Relaxation rate of a facilitated spin chain with a softened constraint

In equilibrium the sites of an infinite chain independently hold 0 or 1, with probabilities 1/3 and 2/3. Site i is redrawn at rate 1 if at least one of the sets {i − 1, i + 1} and {i − 1, i + 2} holds only 1's, and at rate 1/10 otherwise. Bound the generator's gap Δ.

All bounds are rounded outwards (lower ones down, upper ones up). The percentage width comes from the printed bounds, as does the percentage after “at least”, which is rounded down.

Minus the generator is H = Σhᵢ, where hᵢ = g(1 − average over site i), and the rate g depends on the context, which is written with a dot for that site. Comparison with independent sites gives Δ ≥ 1/10.

On 2 free sites (in parentheses) between fixed ones, the nonzero blocks of H are
0(00,01,10,11)00: [[4,−2,−2,0], [−1,3,0,−2], [−1,0,3,−2], [0,−1,−1,2]]/30, eigenvalues 0, 1/10 (×2), 1/5
0(00,01,10,11)01 (and 3 more with this spectrum): [[4,−2,−2,0], [−1,3,0,−2], [−1,0,21,−20], [0,−1,−10,11]]/30, characteristic polynomial x(10x − 1)(100x² − 120x + 17), eigenvalues 0, 1/10, (6 − √19)/10, (6 + √19)/10
1(00,01,10,11)01: [[4,−2,−2,0], [−1,21,0,−20], [−1,0,21,−20], [0,−10,−10,20]]/30, characteristic polynomial x(10x − 7)(10x² − 15x + 2), eigenvalues 0, (15 − √145)/20, 7/10, (15 + √145)/20
1(00,01,10,11)10 (and 1 more with this spectrum): [[22,−2,−20,0], [−1,21,0,−20], [−10,0,30,−20], [0,−10,−10,20]]/30, eigenvalues 0, 1/2, 1, 8/5

On 3 free sites, the slowest blocks of H are
0(000,001,010,011,100,101,110,111)00: [[6,−2,−2,0,−2,0,0,0], [−1,5,0,−2,0,−2,0,0], [−1,0,5,−2,0,0,−2,0], [0,−1,−1,4,0,0,0,−2], [−1,0,0,0,5,−2,−2,0], [0,−1,0,0,−1,22,0,−20], [0,0,−1,0,−1,0,4,−2], [0,0,0,−1,0,−10,−1,12]]/30, characteristic polynomial x(10x − 1)²(5x − 1)²(250x³ − 375x² + 125x − 11), eigenvalues 0, 1/10 (×2), 0.145, 1/5 (×2), 0.283, …
0(000,001,010,011,100,101,110,111)01: [[6,−2,−2,0,−2,0,0,0], [−1,5,0,−2,0,−2,0,0], [−1,0,23,−20,0,0,−2,0], [0,−1,−10,13,0,0,0,−2], [−1,0,0,0,5,−2,−2,0], [0,−1,0,0,−1,22,0,−20], [0,0,−1,0,−1,0,22,−20], [0,0,0,−1,0,−10,−10,21]]/30, eigenvalues 0, 1/10, 0.140, 0.181, 0.255, …

A short certificate, checked exactly, is M = 0.45{h₁,h₂} + 0.55{h₂,h₃} + {h₁,h₃} + ΣᵢΣ_P aᵢ(P) g(P) Pᵢ ≥ 0, where h = Σg(P) P, with one projector P for each context:
context | g | a₁, a₂, a₃ | g − Σa
0·00 | 1/10 | −0.02, 0, −0.03 | 0.15
0·01 | 1/10 | 0.02, −0.05, −0.02 | 0.15
0·10 | 1/10 | 0, −0.05, 0 | 0.15
0·11 | 1/10 | 0, −0.04, −0.01 | 0.15
1·00 | 1/10 | −0.1, 0, 0.05 | 0.15
1·01 | 1 | 0.4, 0.25, 0.2 | 0.15
1·10 | 1 | 0.02, 0.4, 0.43 | 0.15
1·11 | 1 | 0.1, 0.4, 0.35 | 0.15
The anticommutators have total weight 1 at each distance up to 2, as in H², and farther terms commute and have products ≥ 0. So the translates of M add up to at most H² − 0.15H, and Δ ≥ 0.15.

Upper bounds. A test function Σₓe^(ikx)uₓ gives Δ ≤ f/S, its Dirichlet form over its variance, per site. Below, [w] is 1 where the string w occurs and 0 elsewhere. For u = [000] at k = 0, f sums probability × rate × |change|² over one direction of each move that contributes: 00(1→0)00 2/243 × 1/30 × 9; 00(1→0)01 4/243 × 1/30 × 4; 00(1→0)1 4/81 × 1/30 × 1; 10(1→0)00 4/243 × 1/30 × 4; 10(1→0)01 8/243 × 1/30 × 1; 1(1→0)00 4/81 × 1/30 × 1. S is the Fourier sum of the covariances at all distances, and both come from unrounded values. The best few distinct bounds from each length of string, with k the best multiple of π/2 or π/3 for each u:
u | mean | covariance at distance 0, 1, … | k | S | f | Δ ≤
[0] | 1/3 | 2/9 | 0 | 2/9 | 19/135 | 19/30
[00] | 1/9 | 8/81, 2/81 | 0 | 4/27 | 4/81 | 1/3
[01] | 2/9 | 14/81, −4/81 | π | 22/81 | 49/405 | 49/110
[000] | 1/27 | 26/729, 8/729, 2/729 | 0 | 46/729 | 41/3645 | 41/230
[001] | 2/27 | 50/729, −4/729, −4/729 | π/2 | 58/729 | 157/3645 | 157/290
[0001] | 2/81 | 158/6561, −4/6561, −4/6561, −4/6561 | 0 | 134/6561 | 137/32805 | 137/670
[00001] | 2/243 | 482/59049, −4/59049, −4/59049, −4/59049, … | 0 | 50/6561 | 0.001927 | 0.253
[000001] | 2/729 | 0.00274, −4/531441, −4/531441, −4/531441, … | 0 | 0.00266 | 0.000824 | 0.310
Optimizing u on 2, 3, 7, 9 sites (2, 4, 64, 256 parameters, 0.5 s) gives Δ ≤ 0.332, 0.1717, 0.169694, 0.169694 at k = 0.

Lower bounds. Let εₘ be the least nonzero level of m consecutive terms with the worst fixed boundary. Terms more than 2 apart commute, so their products are ≥ 0, and ‖h‖ ≤ 1. Squaring the block and adding its translates, as Knabe did, then gives Δ ≥ (mεₘ − 2²)/(m − 2), which no length below makes positive. More flexibly, a semidefinite program makes Σᵢⱼhᵢhⱼ/(m − |i − j|) − γΣhᵢ/m + Y⊗1 − 1⊗Y ≥ 0 on the block, where Y acts on the excited states of m − 1 terms, within each class of strings that they connect. Over all translates Y cancels and only distant products are missing, so H² ≥ γH and Δ ≥ γ.
m | largest matrix | εₘ ≥ | that boundary | unknowns in Y | γ | seconds
3 | 8 | 1/10 | 0…00 | 48 | 0.1668 | 0.04
4 | 16 | 1/10 | 0…00 | 224 | 0.169634 | 0.06
5 | 32 | 1/10 | 0…00 | 960 | 0.169686 | 0.3
6 | 64 | 1/10 | 0…00 | – | not run | 0.01
7 | 128 | 0.099999 | 0…00 | – | not run | 0.05
8 | 256 | 0.099999 | 0…00 | – | not run | 0.3

What mattered at m = 5. Each version of that inequality is limited by a worst block state (uncertified), whose products at distance 0, 1, … add up to about the best γ, in units of its energy. With Y = 0 it has 67, ≈0, ≈0, ≈0, 33% of its energy on successive terms (averaged over degenerate states), whereas Y forces equal shares.
version | % of its energy in the leading contexts | products by distance | γ
Y = 0 | 0·11: 30, 1·00: 22, 0·00: 18, 0·01: 15, the rest: 15 | 0.1000, ≈0, ≈0, ≈0, ≈0 | 0.0999
no products beyond distance 2 | 0·01: 33, 0·00: 27, 1·00: 18, 0·11: 12, the rest: 10 | 0.137, 0.025, 0.005 | 0.1675
full | 0·01: 31, 0·00: 31, 1·00: 17, 0·11: 11, the rest: 10 | 0.136, 0.026, 0.006, 0.001, ≈0 | 0.169686

So 0.169686 ≤ Δ ≤ 0.169694, a width of 0.0047% of the upper bound. The level ε₈ ≤ 0.100001, with 67, ≈0, ≈0, ≈0, ≈0, ≈0, ≈0, 33% of its energy on successive terms (averaged over its degenerate states), lies at least 41% below Δ: the ends put it inside the bulk gap.